Electrons at fillings 1/4, 3/8 and 5/7 of graphene's N = 1 Landau level, with Yukawa repulsion

Spin-polarized electrons on the infinite plane are confined to graphene's N = 1 Landau level, with ν particles per flux quantum. Lengths are in magnetic lengths ℓ, and energies in e²/ℓ. The pair potential is v(r) = exp(−0.4r)/r, with transform v̂(k) = 2π/√(k² + 0.16). The level's form factor is F = 1 − (1/4)x, with x = k². We bound ε, the least interaction energy per particle less the uniform mean field, in this projected model.

Bounds are rounded outwards: lower ones and their terms down, and upper ones (the trial states' energies) up. Gaps and percentages come from the printed numbers.

The guiding centres Rⱼ have a structure factor s = ⟨|Σⱼ exp(ik·Rⱼ)|²⟩/N ≥ 0, averaged over angles and without the mean density's peak. Write x = k² and [f] = ∫s f exp(−x/2) dx. A particle has on average aₘ = 2ν − 2(−1)ᵐ + [Lₘ] ≥ 0 partners of relative angular momentum m, with Laguerre's Lₘ(x). The statistics make aₘ = 0 for even m. Pairs of holes can't be negative in number either, so aₘ ≥ 8 − 4/ν for odd m. With U = (1 − (1/4)x)² v̂/(4π), ε = ε₀ + [U]/2, where ε₀ = −½∫U exp(−x/2) dx = −0.28596, rounded down. Since s ≥ 0, any W ≤ U has [W] ≤ [U]. A certificate is a W whose moment the constraints bound from below. Interval arithmetic proves each inequality for all x > 0.

Those are the pair constraints. For three-fermion operators O, ⟨O†O + OO†⟩ ≥ 0 gives matrix conditions on the same unknowns. T2 is for a pair with odd m and a hole with angular momentum j about it, up to some m + j. Its diagonal is aₘ/4 + [ψ] ≥ 1, where ψ = 2(i!/(i + l)!) xˡ Lᵢ⁽ˡ⁾(x)² exp(−x/2), i = min(m, j) and l = |m − j|. T1 is for three particles, up to some total angular momentum, and starts with 3a₁ + a₃ ≥ 16 − 16/(3ν).

ν = 1/4. Use T2 for m = 1 and j = 2, with ψ = x(2 − x)² exp(−x/2).
W = 0.2344L₀ + 0.109675L₁ + 0.0385L₂ + 0.0038L₃ + 0.0187ψ = 0.386375 − 0.198075x + 0.0499x²/2 − 0.0038x³/6 + 0.0187ψ ≤ U

x | 0.5 | 1 | 2 | 4 | 7.2 | 11.2 | 15
U | 0.4712 | 0.2611 | 0.0851 | 0 | 0.1180 | 0.4806 | 0.9711
W | 0.3099 | 0.2240 | 0.0850 | −0.0068 | 0.1167 | 0.4734 | 0.9177

So [W] = 0.33755 − 0.77275ν + 0.105a₁ + 0.0038a₃ + 0.0187(a₁/4 + [ψ] − 1), and ε ≥ −0.28596 + 0.07218 = −0.21378.

ν = 3/8.
W = 0.21487L₀ + 0.09224L₁ + 0.04052L₂ + 0.00674L₃ = 0.35437 − 0.1935x + 0.06074x²/2 − 0.00674x³/6 ≤ U

x | 0.5 | 1 | 2 | 2.7 | 4 | 8 | 15
U | 0.4712 | 0.2611 | 0.0851 | 0.0312 | 0 | 0.1750 | 0.9711
W | 0.2651 | 0.1901 | 0.0799 | 0.0312 | −0.0056 | 0.1749 | 0.4939

So [W] ≥ 0.05902 + 0.07202a₁ + 0.00674(3a₁ + a₃ − 16/9), and ε ≥ −0.28596 + 0.02951 = −0.25645.

ν = 5/7.
W = 0.2592L₀ + 0.1176L₁ + 0.0539L₂ + 0.0126L₃ + 0.0028L₄ + 0.0004L₅ = 0.4465 − 0.2764x + 0.1125x²/2 − 0.0278x³/6 + 0.0048x⁴/24 − 0.0004x⁵/120 ≤ U

x | 0.5 | 1 | 2.2 | 4 | 7.8 | 10 | 15 | 20.1
U | 0.4712 | 0.2611 | 0.0659 | 0 | 0.1599 | 0.3529 | 0.9711 | 1.800
W | 0.3218 | 0.2219 | 0.0658 | −0.0078 | 0.1581 | 0.3408 | 0.9130 | 1.700

So [W] ≥ 0.04618 + 0.1176(a₁ − 12/5) + 0.0126(a₃ − 12/5) + 0.0004(a₅ − 12/5), and ε ≥ −0.28596 + 0.02309 = −0.26287.

Upper bounds come from Hartree–Fock states. Uniform occupation gives νε₀, and each density wave adds its direct energy less its exchange. Laughlin's 1/p state has aₘ = 0 for m < p, so its energy is at most the largest that the constraints then allow. Each crystal starts as named and is iterated towards self-consistency, which changes its pattern where marked. One crystal with nearly the same aₘ as another is left out.

State | ν = 1/4 | ν = 3/8 | ν = 5/7
uniform occupation | −0.0714 | −0.1072 | −0.2042
stripes | −0.1625 (period 4.5) | −0.1962 (period 4.1) | −0.2411 (period 4.3)
triangular Wigner crystal | −0.1908 | −0.2154 | −0.2518 (of holes)
triangular crystal of 2-particle bubbles | −0.1228 | −0.1842 | −0.2293 (of holes)
Laughlin fluid | −0.0696 (1/3 with quasiholes) | – | –
triangular crystal of 3-particle bubbles | – | −0.1482 | −0.2441 (of holes, relaxed to another pattern)
domains of Laughlin's 1/3 and 2/3 | – | −0.1457 | –

Optimized lower bounds follow, first from the pair constraints up to a given m, and last with one group of them left out.

Constraints | ν = 1/4 | ν = 3/8 | ν = 5/7 | Time
s ≥ 0 alone | −0.2860 | −0.2860 | −0.2860 | –
m ≤ 1 | −0.2612 | −0.2792 | −0.2785 | 0.08 s
m ≤ 3 | −0.2147 | −0.2609 | −0.2634 | 0.1 s
m ≤ 5 | −0.2111 | −0.2586 | −0.2628 | 0.1 s
m ≤ 7 | −0.2111 | −0.2586 | −0.2626 | 0.2 s
m ≤ 11 | −0.2108 | −0.2572 | −0.2625 | 0.2 s
m ≤ 15 | −0.2105 | −0.2572 | −0.2624 | 0.2 s
m ≤ 19 | −0.2104 | −0.2571 | −0.2624 | 0.2 s
pairs and T1 to 15 | −0.2104 | −0.2551 | −0.2624 | 0.2 s
pairs and T2 to 4 | −0.2104 | −0.2571 | −0.2624 | 0.2 s
pairs and T2 to 10 | −0.2092 | −0.2489 | −0.2603 | 0.4 s
pairs and T1 to 15 and T2 to 16 | −0.2065 | −0.2481 | −0.2594 | 1.8 s
m ≤ 19 without the statistics' zeros | −0.2108 | −0.2604 | −0.2627 | –
m ≤ 19 without aₘ ≥ 0 | −0.2794 | −0.2805 | −0.2624 | –
m ≤ 19 without hole pairs | – | – | −0.2835 | –

With gaps relative to the best trial state's gain over uniform occupation:
At ν = 1/4, −0.2065 ≤ ε ≤ −0.1908 (13%); T1 and T2 close 20% of the gap that pairs leave.
At ν = 3/8, −0.2481 ≤ ε ≤ −0.2154 (30%); T1 and T2 close 22% of the gap that pairs leave.
At ν = 5/7, −0.2594 ≤ ε ≤ −0.2518 (16%); T1 and T2 close 28% of the gap that pairs leave.

The first amplitudes at the relaxations' optima are uncertified, and 0 means under 0.0005.

m | 1 | 3 | 5 | 7
pseudopotential Vₘ | 0.247 | 0.0879 | 0.0443 | 0.0268
ν = 1/4: aₘ with pair constraints | 0 | 0 | 0.60 | 5.27
with T1 and T2 | 0 | 0 | 2.30 | 1.07
in the best trial state | 0.06 | 0.54 | 1.42 | 1.78
ν = 3/8: aₘ with pair constraints | 0 | 1.37 | 4.63 | 0.57
with T1 and T2 | 0 | 2.39 | 2.18 | 1.22
in the best trial state | 0.46 | 1.80 | 2.13 | 1.34
ν = 5/7: aₘ with pair constraints | 2.40 | 2.40 | 3.49 | 3.83
with T1 and T2 | 2.40 | 2.62 | 3.42 | 2.88
in the best trial state | 2.45 | 2.76 | 3.12 | 3.10